The magnetization curve of the spin-(½, ½, 3/2) Heisenberg strip of corner-sharing triangles with pendant spins

Each cell n ∈ ℤ has spins aₙ, bₙ and cₙ of lengths ½, ½ and 3/2 (ħ = 1), and

H = H₀ − h Sᶻ_total, with H₀ = Σₙ [aₙ·bₙ + bₙ·aₙ₊₁ + 0.75 aₙ·aₙ₊₁ − 0.25 bₙ·cₙ].

Bound M, the ground state's Sᶻ per cell, for h ≥ 0.

Bounds on energies, M and h are rounded outwards (lower ones down, upper ones up). Widths come from the printed bounds.

Let e(h) be the ground-state energy per cell. At h = 1.8, the translates of

K = a₁·b₁ + b₁·a₂ + 0.75 a₁·a₂ − 0.25 b₁·c₁ − 0.9 aᶻ₁ − 0.9 aᶻ₂ − 1.8 bᶻ₁ − 1.8 cᶻ₁

add up to H. The lowest sectors of K begin at −1.584 for total Sᶻ = 0 (8 states), −3.451 for 1 (7), −4.35 for 2 (4) and −4 for 3 (1). So e(1.8) ≥ −4.35.

Below, L ≤ e comes in the same way from clusters of up to eight spins, with the best added operator that cancels between translates. These are separate certificates, which are not printed, and L(1.8) = −4.239 improves on the bound from K. A matrix-product state with ⟨H₀⟩ ≤ ε and magnetization m (both rounded safely) gives e ≤ U = ε − hm, rounded up. Reversing all spins shows that M ≥ 0 for h > 0. A ground state at h is a trial state at h′, so (h′ − h)M ≤ U(h) − L(h′), and the best h′ on each side gives the last column. A cluster certificate proves M = 2.5 for h > 2.501.

h | ε | m | U | L | proved M
0 | −0.8625 | 1.5 | −0.8625 | −0.8672 | within ±1.52
0.2 | −0.8625 | 1.5 | −1.1625 | −1.1661 | 1.476 to 1.556
0.4 | −0.8 | 1.6666 | −1.4666 | −1.4736 | 1.50 to 1.86
0.6 | −0.7198 | 1.8333 | −1.8197 | −1.837 | 1.73 to 1.99
0.8 | −0.6582 | 1.9218 | −2.1956 | −2.219 | 1.80 to 2.04
1 | −0.5881 | 2 | −2.5881 | −2.613 | 1.87 to 2.06
1.2 | −0.5881 | 2 | −2.9881 | −3.011 | 1.92 to 2.09
1.4 | −0.5881 | 2 | −3.3881 | −3.414 | 1.94 to 2.13
1.6 | −0.5375 | 2.0325 | −3.7895 | −3.822 | 1.96 to 2.19
1.8 | −0.4467 | 2.086 | −4.2015 | −4.239 | 1.98 to 2.23
2 | −0.3379 | 2.1431 | −4.6241 | −4.667 | 2.01 to 2.28
2.2 | −0.1894 | 2.2137 | −5.0595 | −5.10001 | 2.06 to 2.36
2.4 | 0.0622 | 2.3226 | −5.512 | −5.534 | 2.12 to 2.44
2.6 | 0.5 | 2.5 | −6 | −6 | 2.5

The trial energy −0.8625 − 1.5h exceeds L(0) by at most 0.0047 and L(0.4) by at most 0.0111, so 1.5 − 0.0047/h ≤ M ≤ 1.5 + 0.0111/(0.4 − h) in between. For 0.05 ≤ h ≤ 0.15, this keeps M within 1.40 to 1.55, where 3/2 is 3/5 of saturation. The trial state at h = 0 has, averaged over n, ⟨aᶻₙ⟩ = −0.261, ⟨bᶻₙ⟩ = 0.284, ⟨cᶻₙ⟩ = 1.477, ⟨aₙ·bₙ⟩ = −0.420, ⟨bₙ·aₙ₊₁⟩ = −0.420, ⟨aₙ·aₙ₊₁⟩ = 0.143 and ⟨bₙ·cₙ⟩ = 0.520.

The trial states stay at m ≈ 2 (4/5 of saturation) from h = 1 to 1.4, but with U − L up to 0.0259 there, M is held only loosely. The trial state at h = 1 has, averaged over n, ⟨aᶻₙ⟩ = 0.053, ⟨bᶻₙ⟩ = 0.448, ⟨cᶻₙ⟩ = 1.500, ⟨aₙ·bₙ⟩ = −0.079, ⟨bₙ·aₙ₊₁⟩ = −0.079, ⟨aₙ·aₙ₊₁⟩ = −0.348 and ⟨bₙ·cₙ⟩ = 0.680.

At h = 1.2, the rows 0.8 and 1.8 give (−2.219 + 2.9881)/0.4 ≤ M ≤ (−2.9881 + 4.239)/0.6. That interval depends on the cluster (a run of sites in the order a₁, b₁, c₁, a₂, …) as follows.

best of up to three clusters of each length, by the sum of both L | L(0.8) | L(1.8) | M(1.2) | width, as a part of saturation | time
a₁…a₂ | −2.35001 | −4.35 | 1.59 to 2.27 | 27% | 0.1 s
a₁…b₂ | −2.35001 | −4.35001 | 1.59 to 2.27 | 27% | 0.2 s
a₁…c₂ | −2.35001 | −4.35001 | 1.59 to 2.27 | 27% | 0.5 s
a₁…a₃ | −2.235 | −4.241 | 1.88 to 2.09 | 8.4% | 1 s
first table (up to 8 spins) | −2.219 | −4.239 | 1.92 to 2.09 | 6.8% | 6 s

The rounded table can't prove an exactly flat plateau, but it limits how wide one can be. A state of magnetization M has ⟨H₀⟩ ≥ L + hM for every row of the first table. To be a ground state it must lie at or below every trial energy, which is possible only between the fields listed here for chosen values of M.

M | ⟨H₀⟩ ≥ | lowest h | highest h
1/2 | −0.8672 | 0 | (−0.8625 + 0.8672)/(1.5 − 0.5) ≤ 0.01
3/2 | −0.8661 | 0 | (−0.8 + 0.8661)/(1.6666 − 1.5) ≤ 0.40
2 | −0.611 | (−0.611 + 0.7198)/(2 − 1.8333) ≥ 0.65 | (−0.3379 + 0.611)/(2.1431 − 2) ≤ 1.91